Overlapping pair projectors on the complete bipartite graph of 3 + 3 sites

Each site has d states, and Pᵢⱼ projects two sites on the pair state (i,j) = Σₖ|kk⟩/√d. Enclose the lowest eigenvalue E₀ of
  (a) H = −P₁₄ − 2P₁₅ − P₁₆ − P₂₄ − 2P₂₅ − P₂₆ − P₃₄ − 2P₃₅ − P₃₆, with d = 5
  (b) H = −P₁₄ − P₁₅ − P₁₆ − P₂₄ − P₂₅ − P₂₆ − P₃₄ − P₃₅ − P₃₆, with d = 5

Bounds are rounded outwards (lower ones down, upper ones up). Percentages come from the rounded numbers as printed.

(a) Giving each term its own lowest eigenvalue, E₀ ≥ −12. Two projectors that share a site obey PP′P = P/d², so their ranges overlap by 1/d. Divide each bond's coupling into weights w for its two ends. Around one site, Σ wP is then at most the top eigenvalue of the Gram matrix with diagonal w and other entries √(ww′)/d. That matrix is diagonal plus rank one, so a number λ, no less than any w, is at least that eigenvalue if Σ w/(dλ − (d − 1)w) ≤ 1. Split −H into the left sides of
  (1/2)P₁₄ + (1/2)P₁₅ + (1/2)P₁₆ ≤ 0.7, as 0.5/1.5 + 0.5/1.5 + 0.5/1.5 = 1
  (1/2)P₂₄ + (1/2)P₂₅ + (1/2)P₂₆ ≤ 0.7, as 0.5/1.5 + 0.5/1.5 + 0.5/1.5 = 1
  (1/2)P₃₄ + (1/2)P₃₅ + (1/2)P₃₆ ≤ 0.7, as 0.5/1.5 + 0.5/1.5 + 0.5/1.5 = 1
  (1/2)P₁₄ + (1/2)P₂₄ + (1/2)P₃₄ ≤ 0.7, as 0.5/1.5 + 0.5/1.5 + 0.5/1.5 = 1
  (3/2)P₁₅ + (3/2)P₂₅ + (3/2)P₃₅ ≤ 2.1, as 1.5/4.5 + 1.5/4.5 + 1.5/4.5 = 1
  (1/2)P₁₆ + (1/2)P₂₆ + (1/2)P₃₆ ≤ 0.7, as 0.5/1.5 + 0.5/1.5 + 0.5/1.5 = 1
So E₀ ≥ −28/5 = −5.6.

For an upper bound, take a + b + c with a = (1,4)(2,5)(3,6), b = (1,4)(2,6)(3,5), c = (1,5)(2,4)(3,6). Two such products, drawn together, form loops, and overlap by d^(loops − pairs). Pᵢⱼ multiplies that by 1 if i and j are an odd number of steps apart on a loop, by 1/d if an even number, and by 1/d² if on different loops. So
  ⟨a|H|a⟩ = −(4 + 8/25) = −108/25
  ⟨a|b⟩ = 1/5, ⟨a|H|b⟩ = −(1/5)(7 + 5/25) = −36/25
  ⟨a|c⟩ = 1/5, ⟨a|H|c⟩ = −(1/5)(7 + 5/25) = −36/25
  ⟨b|H|b⟩ = −(4 + 8/25) = −108/25
  ⟨b|c⟩ = 1/25, ⟨b|H|c⟩ = −(1/25)(12) = −12/25
  ⟨c|H|c⟩ = −(4 + 8/25) = −108/25
and ⟨H⟩ = [−108/25 + 2·(−36/25) + 2·(−36/25) − 108/25 + 2·(−12/25) − 108/25]/[1 + 2·(1/5) + 2·(1/5) + 1 + 2·(1/25) + 1] = −492/97 ≤ −5.0721.

Hence −5.6 ≤ E₀ ≤ −5.0721, a gap of 11% of the trial energy's depth below the spectrum's mean (at −12/25).

(b) Term by term, E₀ ≥ −9. Split −H into the left sides of
  (1/2)P₁₄ + (1/2)P₁₅ + (1/2)P₁₆ ≤ 0.7, as 0.5/1.5 + 0.5/1.5 + 0.5/1.5 = 1
  (1/2)P₂₄ + (1/2)P₂₅ + (1/2)P₂₆ ≤ 0.7, as 0.5/1.5 + 0.5/1.5 + 0.5/1.5 = 1
  (1/2)P₃₄ + (1/2)P₃₅ + (1/2)P₃₆ ≤ 0.7, as 0.5/1.5 + 0.5/1.5 + 0.5/1.5 = 1
  (1/2)P₁₄ + (1/2)P₂₄ + (1/2)P₃₄ ≤ 0.7, as 0.5/1.5 + 0.5/1.5 + 0.5/1.5 = 1
  (1/2)P₁₅ + (1/2)P₂₅ + (1/2)P₃₅ ≤ 0.7, as 0.5/1.5 + 0.5/1.5 + 0.5/1.5 = 1
  (1/2)P₁₆ + (1/2)P₂₆ + (1/2)P₃₆ ≤ 0.7, as 0.5/1.5 + 0.5/1.5 + 0.5/1.5 = 1
So E₀ ≥ −21/5 = −4.2.

For an upper bound, take a + b + c with a = (1,4)(2,5)(3,6), b = (1,4)(2,6)(3,5), c = (1,5)(2,4)(3,6). So
  ⟨a|H|a⟩ = −(3 + 6/25) = −81/25
  ⟨a|b⟩ = 1/5, ⟨a|H|b⟩ = −(1/5)(5 + 4/25) = −129/125
  ⟨a|c⟩ = 1/5, ⟨a|H|c⟩ = −(1/5)(5 + 4/25) = −129/125
  ⟨b|H|b⟩ = −(3 + 6/25) = −81/25
  ⟨b|c⟩ = 1/25, ⟨b|H|c⟩ = −(1/25)(9) = −9/25
  ⟨c|H|c⟩ = −(3 + 6/25) = −81/25
and ⟨H⟩ = [−81/25 + 2·(−129/125) + 2·(−129/125) − 81/25 + 2·(−9/25) − 81/25]/[1 + 2·(1/5) + 2·(1/5) + 1 + 2·(1/25) + 1] = −1821/485 ≤ −3.7546.

Hence −4.2 ≤ E₀ ≤ −3.7546, a gap of 13% of the trial energy's depth below the spectrum's mean (at −9/25).